Certified correlations of a spin-(½, ½, 3/2) Heisenberg strip with three sites, six squares and one hexagon per cell

Each cell n ∈ ℤ has spins aₙ, bₙ and cₙ of lengths ½, ½ and 3/2 (ħ = 1), and

H = Σₙ [aₙ·bₙ + aₙ·cₙ + cₙ·aₙ₊₂ + aₙ·aₙ₊₁ + bₙ·bₙ₊₁ + cₙ·cₙ₊₁].

Bound the mean of O = aₙ·cₙ, averaged over n, in every ground state, and then other correlations.

Bounds, including those on probabilities, are rounded outwards (lower ones down, upper ones up). Widths and probabilities come from the printed bounds.

The spectrum of O runs from −1.25 to 0.75. A matrix-product state of bond dimension χ = 48 has energy at most U = −5.3837 per cell. A ground state of H is a trial state for H + tΣₙO, so if that operator's energy is at least L(t), then t⟨O⟩ ≥ L(t) − U.

For t = −2, that operator is the sum of the translates of

K = a₂·b₂ − a₂·c₂ + c₁·a₃ + a₂·a₃ + b₁·b₂ + c₁·c₂.

The lowest sectors of K begin at −5.529 for total spin 0, −5.831 for 1 and −4.456 for 2. So ⟨O⟩ ≤ (−5.831 + 5.3837)/(−2) ≤ 0.224.

Averaged over translations, any state's density matrix on the consecutive sites b₁, c₁, a₂, b₂, c₂, a₃, b₃, c₃, a₄ (written b₁…a₄) has equal marginals on its first and last six spins. Minimizing the energy over all such matrices, at round values of t picked with hindsight from the optimization below, gives:

t | L(t) | ⟨O⟩
−2 | −4.537 | ≤ −0.423
−1 | −4.843 | ≤ −0.540
−0.5 | −5.202 | ≤ −0.363
1 | −6.615 | ≥ −1.232
2 | −7.704 | ≥ −1.161
5 | −11.218 | ≥ −1.167

With t optimized for each side, and shown rounded, the interval closes as follows. Each row rests on separate certificates, which are not printed. At infinite t, H drops out, which leaves a bound on O alone, such as an end of its spectrum. Widths are fractions of the operator's spectral range.

best cluster tried of each length, by L(0) | L(0) | best t (lower, upper) | ⟨O⟩ | width | time
b₁…a₃ | −6.817 | ∞, −1.99 | −1.25 to −0.008 | 62% | 0.1 s
c₁…c₃ | −5.990 | 7.0, −1.6598 | −1.219 to −0.267 | 48% | 0.3 s
b₁…c₃ | −5.776 | 3.76, −1.408 | −1.172 to −0.386 | 39% | 0.7 s
b₁…a₄ | −5.629 | 2.75, −1.178 | −1.154 to −0.548 | 30% | 3 s

Without any U, b₁…a₄ allows −1.25 to 0.75; with U = −4.49999 (χ = 1), −1.25 to 0.014; with U = −4.944 (χ = 2), −1.238 to −0.239; with U = −5.197 (χ = 4), −1.205 to −0.405; with U = −5.334 (χ = 8), −1.171 to −0.507.

The same method bounds other means. The last two columns, from the density matrix that gives L(0) and from the trial state, are uncertified.

operator | spectral range | proved on b₁…a₄ | width | at L(0) | trial state
aₙ·bₙ | 1 | −0.509 to 0.098 | 61% | −0.246 | −0.276
aₙ·cₙ | 2 | −1.154 to −0.548 | 30% | −0.909 | −0.870
cₙ·aₙ₊₂ | 2 | −1.156 to −0.559 | 30% | −0.913 | −0.869
aₙ·aₙ₊₁ | 1 | −0.420 to −0.116 | 30% | −0.300 | −0.284
bₙ·bₙ₊₁ | 1 | −0.501 to −0.209 | 29% | −0.451 | −0.402
cₙ·cₙ₊₁ | 6 | −2.933 to −2.541 | 6.5% | −2.811 | −2.682
bₙ·cₙ | 2 | −0.367 to 0.75 | 56% | 0.484 | 0.560
cₙ·aₙ₊₁ | 2 | 0.584 to 0.75 | 8.3% | 0.741 | 0.739
bₙ·aₙ₊₁ | 1 | −0.120 to 0.25 | 37% | 0.181 | 0.202

These averages over n have consequences. The spins aₙ and cₙ add up to 1 with mean probability 64.9 to 95.2%. The spins cₙ and aₙ₊₂ add up to 1 with mean probability 65.4 to 95.3%. The spins cₙ and cₙ₊₁ are entangled for at least some n, as −2.541 < −2.25, the limit for separable states. The signs of ⟨aₙ·bₙ⟩, ⟨bₙ·cₙ⟩ and ⟨bₙ·aₙ₊₁⟩ stay open.